Deep tunnelling of CD₃ in acetyl iodide

The CD₃ group of acetyl iodide (SMILES CC(=O)I) turns about its C–C bond. In cm⁻¹, on 2π-periodic functions,

H = −2.71 d²/dφ² + V, V = 445(1 − cos 3φ)/2 − 5(1 − cos 6φ)/2.

V was fitted to MP2/def2-TZVPP energies along a relaxed scan, and F = 2.71 comes from the reduced moment of inertia; the rounded numbers define H.

The ground state, of energy E₀, has period 2π/3. The lowest level whose state gains a phase exp(2πi/3) over that angle lies higher by δ. Bound δ without subtracting two energies. All claims are about this model, not about experiment.

Bounds on E₀, δ and the integrals M and R are rounded outwards (lower ones down, upper ones up), but the tabulated q± and ψ± to the nearest. Ratios, percentages and bounds on δ come from the printed numbers.

Put θ = 3φ, let ψ be the ground state, and write M = ∫ψ² dθ and R = ∫ψ⁻² dθ over one period. Write the other state as fψ, with f(θ + 2π) = exp(2πi/3)f(θ). Then δ = min 24.39∫ψ²|f′|²/∫ψ²|f|². Over any period f changes by √3|f|, so by Cauchy–Schwarz 3|f|² ≤ R∫ψ²|f′|², and δ ≥ 73.17/(MR). Since 4·5 < 445, V rises all the way from θ = 0 to π, and ψ falls. Now try f = 1 + (exp(2πi/3) − 1)t, with t(θ) = R⁻¹∫₀^θ ψ⁻². It has |f|² = 1 − 3t(1 − t), and ψ²t ≤ θ/R up to π, so ∫ψ²|f|² ≥ M − 3π²/R and δ ≤ 73.17/(MR − 3π²).

A rough E₀ is enough. With c = cos θ, exp(1.96c) has local energy 123.8034 − 174.6956c + 98.69662c² ≥ 46.4, which is Barta's lower bound. The state cos^8(θ/2) has ⟨c⟩ = 8/9 and energy 24.39·8²/60 + 445/18 − 5·17/(9·10) ≈ 26.02 + 24.72 − 0.94. So 46.4 ≤ E₀ ≤ 49.8.

Start at the barrier top with ψ = 1, ψ′ = 0, and follow ψ″ = qψ, q = (V − E₀)/24.39, into the well. By Sturm's comparison a larger q makes ψ larger. On 4 steps of 45°, use q₊ = (max V − 46.4)/24.39 or q₋ = (min V − 49.8)/24.39, with values of ψ± at each step's end:

θ | V | q₋ | q₊ | ψ₋ | ψ₊
180° to 135° | 445.0 to 377.3 | 13.43 | 16.34 | 8.92 | 12.0
135° to 90° | 377.3 to 217.5 | 6.876 | 13.57 | 83.3 | 226
90° to 45° | 217.5 to 62.7 | 0.5276 | 7.015 | 279 | 2160
45° to 0° | 62.7 to 0.0 | −2.042 | 0.6670 | held | 7460

The first entries are cosh(3.665π/4) and cosh(4.043π/4). ψ₋ is held constant from the step on which it would turn down, since the true ψ keeps rising. Integrating exactly, M ≤ 2∫ψ₊² ≤ 3.94×10⁷ and R ≤ 2∫ψ₋⁻² ≤ 0.547, which already proves δ ≥ 3.39×10⁻⁶ cm⁻¹. The table refines the steps, and its starred rows use 49.532 ≤ E₀ ≤ 49.533, from 11 plane waves and a Schur complement.

steps | M | R | δ | upper/lower | time
4 | [178000, 3.94×10⁷] | [0.494, 0.547] | [3.39×10⁻⁶, 0.000833] | 250 | 1 ms
20 | [2140000, 6840000] | [0.4960, 0.5015] | [2.13×10⁻⁵, 6.90×10⁻⁵] | 3.2 | 2 ms
100 | [3250000, 4600000] | [0.4967, 0.4996] | [3.18×10⁻⁵, 4.54×10⁻⁵] | 1.43 | 8 ms
500 | [3530000, 4240000] | [0.4969, 0.4993] | [3.45×10⁻⁵, 4.18×10⁻⁵] | 1.21 | 30 ms
2500 | [3590000, 4170000] | [0.4969, 0.4992] | [3.51×10⁻⁵, 4.11×10⁻⁵] | 1.17 | 200 ms
2500* | [3634000, 3665000] | [0.498999, 0.499024] | [4.000×10⁻⁵, 4.036×10⁻⁵] | 1.0090 | 200 ms
20000* | [3647400, 3651400] | [0.4990099, 0.4990136] | [4.0157×10⁻⁵, 4.0202×10⁻⁵] | 1.0011 | 1.3 s

At 2500 steps the rough E₀ accounts for 94% of ln(upper/lower). In the end E₀ is known to 0.001 cm⁻¹ and δ to 4.5×10⁻⁸, or 0.11% of itself; subtraction would need both levels to 10 digits (uncertified, it gives 4.0179×10⁻⁵). Half a tunnelling period of the CD₃ group in acetyl iodide is about 4.2×10⁻⁷ s. Mathieu's deep-well formula 146.34·√(2/π)·s^(3/4)·exp(−4√s), with s = 445/24.39 ≈ 18.2452 and the term −5(1 − cos 6φ)/2 ignored, gives 3.92×10⁻⁵, or 0.976 times the lower bound.

Gaps and ratios use the printed bounds unless stated. Intermediate decimals and uncertified values are each rounded from full precision. The final bounds are the row with 20000 steps, and the worked staircase is the first row.